A donor in a parabolic well and a perpendicular magnetic field

The confinement has ω_z = 0.1, and B = 0.5 lies along z. In effective atomic units and without spin, H = ½(p + A)² + 0.005z² − 1/r, with A = (−0.25y, 0.25x, 0). Enclose E, the lowest level with L_z = m = −2 and even parity under z → −z, in the 3D continuum.

Bounds, including intermediate ones, are rounded outwards (lower ones down, upper ones up), and each ε up to which W ≥ 0 is proved is rounded down. Gaps and percentages come from the printed numbers.

In this sector H = H₀ − 1/r with H₀ = ½p² + 0.03125ρ² + 0.005z² − 0.5, where ρ² = x² + y². Its transverse frequency is 0.25. Its spectrum in the sector starts at E₀ = 3·0.25 + 0.5·0.1 − 0.5 = 0.3.

Dropping the harmonic terms leaves the Coulomb level n = 3, so E ≥ −1/18 − 0.5. By the diamagnetic inequality, 0.495(p + A)² − 1/r ≥ −0.5/0.99. The rest of H is at least 0.0074, so E ≥ −0.4977. The tangent 0.03125ρ² ≥ 0.4399 − 1.54875/ρ² turns |m| = 2 into 0.95 and n into 1.95, so dropping the well in z, E ≥ −0.1916. Giving 0.165p² to the attraction puts its level n = 3 at −(1/18)/0.33. Then H₀ − 0.165p² starts at 0.8·√0.67 − 0.5 ≥ 0.1548. Together, E ≥ −0.0136. From above, the trial function r² e^(−λr) with nℓ = 3d has ⟨H⟩ = 0.5λ² − (1/3)λ − 0.5 + 0.385/λ², and λ = 1 gives E ≤ 0.0517.

To prove E ≥ ε, show that H − ε has no negative eigenvalue. For a share t of the kinetic energy, write H − ε = [t(p² + λ²)/2 − 1/r] + W. The bracket is diagonal in the Sturmians, which are Coulomb functions with the common exponent λ and ⟨1/r⟩ = 1. Its entries are tλn − 1, with n = radial nodes + ℓ + 1, so only the first few are negative. If W ≥ 0, then W ≥ WP(PWP)⁻¹PW for any projector P (Aronszajn), and with P on a few Sturmians that leaves a finite matrix. For one function φ, with w = ⟨s, Wφ⟩ on each Sturmian s, the determinant changes sign, so that one negative eigenvalue is lifted, if ⟨φ, Wφ⟩ + Σw²/(tλn − 1) < 0. Sturmians left out of a table have w = 0.

Take t = 0.29, λ = 1.1 and ε = −0.0019. Then H₀ − 0.145p² starts at 0.8·√0.71 − 0.5 ≥ 0.17409. That is at least ε + tλ²/2 = 0.17355, so W ≥ 0. For the single Sturmian φ with nℓ = 3d,
  Wφ = [2.343/r − 1.1031 + 0.03125ρ² + 0.005z²]φ.
The table has each operator's element between s and φ at λ = 1. By scaling, w is their sum with the weights −1.1031/1.1 ≈ −1.00282, 0.03125/1.1³ ≈ 0.0234786 and 0.005/1.1³ ≈ 0.00375657, plus 2.343 for s = φ.
s (nℓ) | overlap | ρ² | z² | w | tλn − 1 | w²/(tλn − 1)
3d | 3 | 36 | 6 | 0.2023 | −0.043 | −0.9518
4d | −√6/2 | −18√6 | −3√6 | 0.1654 | 0.276 | 0.09912
5d | 0 | 36√21/7 | 6√21/7 | 0.5681 | 0.595 | 0.5424
5g | 0 | −30√7/7 | 30√7/7 | −0.2236 | 0.595 | 0.08403
6d | 0 | −9√14/7 | −3√14/14 | −0.1160 | 0.914 | 0.01472
6g | 0 | 3√70/7 | −3√70/7 | 0.07072 | 0.914 | 0.005472
The last column and ⟨φ, Wφ⟩ = 0.2023 add up to −0.0038 < 0. That lifts the bracket's only negative entry, so E ≥ −0.0019.

Now P takes all Sturmians with n ≤ N. The upper bound is Rayleigh–Ritz's in the same shells, with its own λ, and both are checked in interval arithmetic.
N | functions | λ | t | lower | upper | gap/binding | seconds, given λ
3 | 1 | 1.1 | 0.29 | −0.0018 | 0.052 | 0.18 | 0.01
4 | 2 | 1.5 | 0.194 | −0.0001 | 0.022 | 0.074 | 0.01
5 | 4 | 1.2 | 0.2594 | 0.00157 | 0.0075 | 0.020 | 0.02
7 | 9 | 1.2 | 0.259 | 0.00217 | 0.00287 | 0.0024 | 0.02
9 | 16 | 1.5 | 0.1924 | 0.002342 | 0.002464 | 4.1e-4 | 0.02
12 | 30 | 2 | 0.1233 | 0.0023995 | 0.00240324 | 1.3e-5 | 0.03
16 | 56 | 2 | 0.12 | 0.002402374 | 0.002402397 | 7.7e-8 | 0.02
The binding energy obeys 0.297597603 ≤ E₀ − E ≤ 0.297597626, and relative gaps use its lower end. The earlier lower bounds fall short of the best upper one by 187% (free atom), 168% (diamagnetic inequality), 65% (tangent), 5.4% (shared kinetic energy) and 1.4% (one-function projection).

Keeping only the lowest angular momenta, at N = 12 and the same λ, with t searched afresh:
max ℓ | its weight in ψ at N = 16 (uncertified) | lower | upper
2 | 0.9713 | 0.0009 | 0.013
4 | 0.0275 | 0.002338 | 0.00313
6 | 0.0011 | 0.0023944 | 0.002450
8 | 4.7e-5 | 0.0023987 | 0.0024058

At N = 12 and λ = 2, a small t leaves more Sturmians with tλn < 1, and a large t makes W ≥ 0 fail sooner:
t | 1/(tλ) | W ≥ 0 is proved up to ε = | lower
0.01 | 50.0 | 0.2759 | none found
0.03 | 16.7 | 0.2279 | none found
0.07 | 7.14 | 0.1314 | 0.002386
0.1233 | 4.06 | 0.0024 | 0.0023995
0.24 | 2.08 | −0.2826 | −0.283

The best Ritz function's moments (uncertified), with the first trial's in brackets, are ⟨1/r⟩ ≈ 0.319 (0.333), ⟨ρ²⟩ ≈ 10.1 (12.0) and ⟨z²⟩ ≈ 2.90 (2.00).

Other levels, bounded the same way:
sector | level | lower | upper | level − E ≥ | ≤
m = 0, even in z | 1 | −0.44294 | −0.44293 | −0.44535 | −0.44533
m = 0, odd in z | 1 | 0.06797 | 0.06798 | 0.06556 | 0.06558
m = −1, even in z | 1 | −0.08770 | −0.08769 | −0.09011 | −0.09009

The sector's lowest level of H + gρ² is concave in g, and its slope is the mean ⟨ρ²⟩. So the chords between lower bounds at ±g and E ≤ 0.002402397 enclose that mean.
g | lower at g | lower at −g | mean ≥ | ≤
0.009 | 0.088409526 | −0.095546734 | 9.5 | 10.9
0.0009 | 0.011461490 | −0.006773391 | 10.06 | 10.20
0.00009 | 0.003313458 | 0.001490125 | 10.122 | 10.137
The magnetic moment is −dE/dB = 1 − 0.125⟨ρ²⟩, so it lies between −0.2672 and −0.2652.